Young-diagram inequalities for an SU(5) strip with two sites, one triangle and one square per cell

For each n ∈ ℤ, the sites aₙ and bₙ have five states (colours), P swaps two sites, and

H = Σₙ [3 [P(aₙ, bₙ) + P(bₙ, aₙ₊₂) + P(bₙ, bₙ₊₂)] + 2 P(aₙ, aₙ₊₁)].

Bound the ground-state energy per cell, e, in exact rationals.

Bounds are rounded outwards (lower ones down, upper ones up), but values after ≈ are rounded to the nearest. The gap and percentages come from the printed bounds.

Averaged over n, let x = ⟨P(aₙ, bₙ) + P(bₙ, aₙ₊₂)⟩/2, y = ⟨P(aₙ, aₙ₊₁)⟩ and z = ⟨P(bₙ, bₙ₊₂)⟩, so that e = 6x + 2y + 3z. A block here is two groups of sites, with one coupling inside each and one between them. The sum P(A) of all swaps in a group equals Σ(column − row) over the boxes of its Young diagram, which has at most five rows and is written by row lengths. The swaps across are P(A; B) = P(A ∪ B) − P(A) − P(B), and α⊗β → γ gives the diagrams of A, B and A ∪ B. A block's lowest level, averaged over its images under the lattice's symmetries, is a linear inequality on the means, and a linear program combines these.

Single bonds give x ≥ −1, y ≥ −1 and z ≥ −1, so e ≥ −6 − 2 − 3 = −11. Such blocks of three, four, five or six gain nothing in x, y and z alone.

Bring in the uncoupled p = ⟨P(aₙ, bₙ₊₂) + P(bₙ, aₙ₊₄)⟩/2, which must cancel in the end:
- P(b₁, b₃, a₄, b₅; a₃, a₅) is least for [211]⊗[11] → [21111], at −9 + 2 + 1 = −6, so 2x + y + p ≥ −3.
- 2P(a₁, b₃; b₁) − P(a₁, b₃) is least for [11]⊗[1] → [111], at 2(−3 + 1) − (−1) = −3, tied with [2]⊗[1] → [21], so 2x + 2z − p ≥ −3.
Then e = (3/2)(2x + y + p) + (3/2)(2x + 2z − p) + (1/2)y ≥ −9/2 − 9/2 − 1/2 = −19/2 = −9.5. An optimal point is x = −3/4, y = −1, z = −1, p = −1/2.

Bring in the uncoupled q = ⟨P(aₙ, aₙ₊₂)⟩, which must cancel in the end:
- P(b₁, b₃, a₄, b₅; a₃, a₅) − P(a₃, a₅) is least for [1111]⊗[2] → [21111], at (−9 + 6 − 1) − 1 = −5, tied with [211]⊗[11] → [21111], [211]⊗[2] → [2211] and [22]⊗[2] → [222], so 4x + 2y + 2p − q ≥ −5.
- P(a₁, b₁, a₂, b₃, a₅; a₃) is least for [2111]⊗[1] → [21111], at −9 + 5 = −4, so 2x + y + 2q ≥ −4.
- P(a₁, b₁, a₂, a₄, a₅; a₃) is least for [2111]⊗[1] → [21111], at −9 + 5 = −4, so x + 2y + 2q ≥ −4.
Then e = (16/23)(4x + 2y + 2p − q) + (2/23)(2x + y + 2q) + (6/23)(x + 2y + 2q) + (32/23)(2x + 2z − p) + (5/23)z ≥ −80/23 − 8/23 − 24/23 − 96/23 − 5/23 = −213/23 ≈ −9.2609. An optimal point is x = −18/23, y = −18/23, z = −1, p = −13/23, q = −19/23.

All two-group blocks of up to six among nine consecutive sites (ordered a₁, b₁, a₂, …), with 13 unknowns, give e ≥ −201/22 ≈ −9.1364 from 8 inequalities, a separate certificate that is not printed. The uncoupled p and q were picked with hindsight, by trying subsets of the means in this program's certificate.

From above, take products of antisymmetrized blocks. A swap is −1 inside one, and between blocks its mean is the chance of equal colours. Periods of 1, 2, 3, 4 and 5 cells were searched.
- Single sites, repeated every three cells: give colour 1 to a₁, b₃, colour 2 to b₁, a₂ and colour 3 to b₂, a₃. Then x = 0, y = 0 and z = 0, so e ≤ 0.
- Pairs, repeated every four cells: antisymmetrize a₁b₁ in colours {1, 2}, a₂b₂ in colours {3, 4}, a₃b₃ in colours {3, 5} and a₄b₄ in colours {1, 2}. Then x = (−4×1 + 4×0)/8 = −1/2, y = (2×0 + 1/4 + 1/2)/4 = 3/16 and z = 0, so e ≤ −21/8 = −2.625.
- Up to five sites, repeated every five cells: antisymmetrize b₁a₃b₃a₅b₅ in a singlet and a₂b₂a₄b₄a₆ in a singlet. Then x = (2×1/5 − 8×1)/10 = −19/25, y = 1/5 and z = (−3×1 + 2×1/5)/5 = −13/25, so e ≤ −143/25 = −5.72.

Numerically, weighted clusters of 7 sites certify e ≥ −9.383 (0.2 s), and a matrix-product state of bond dimension 32 certifies e ≤ −5.826 (45 s). The gap between the rational bounds −201/22 (from all two-group blocks) and −143/25 is 3.42, about 43% of the best upper bound's depth below the infinite-temperature energy of 2.2.

The matrix-product state has x = −0.777, y = 0.084, z = −0.444, p = 0.026 and q = −0.277 (uncertified).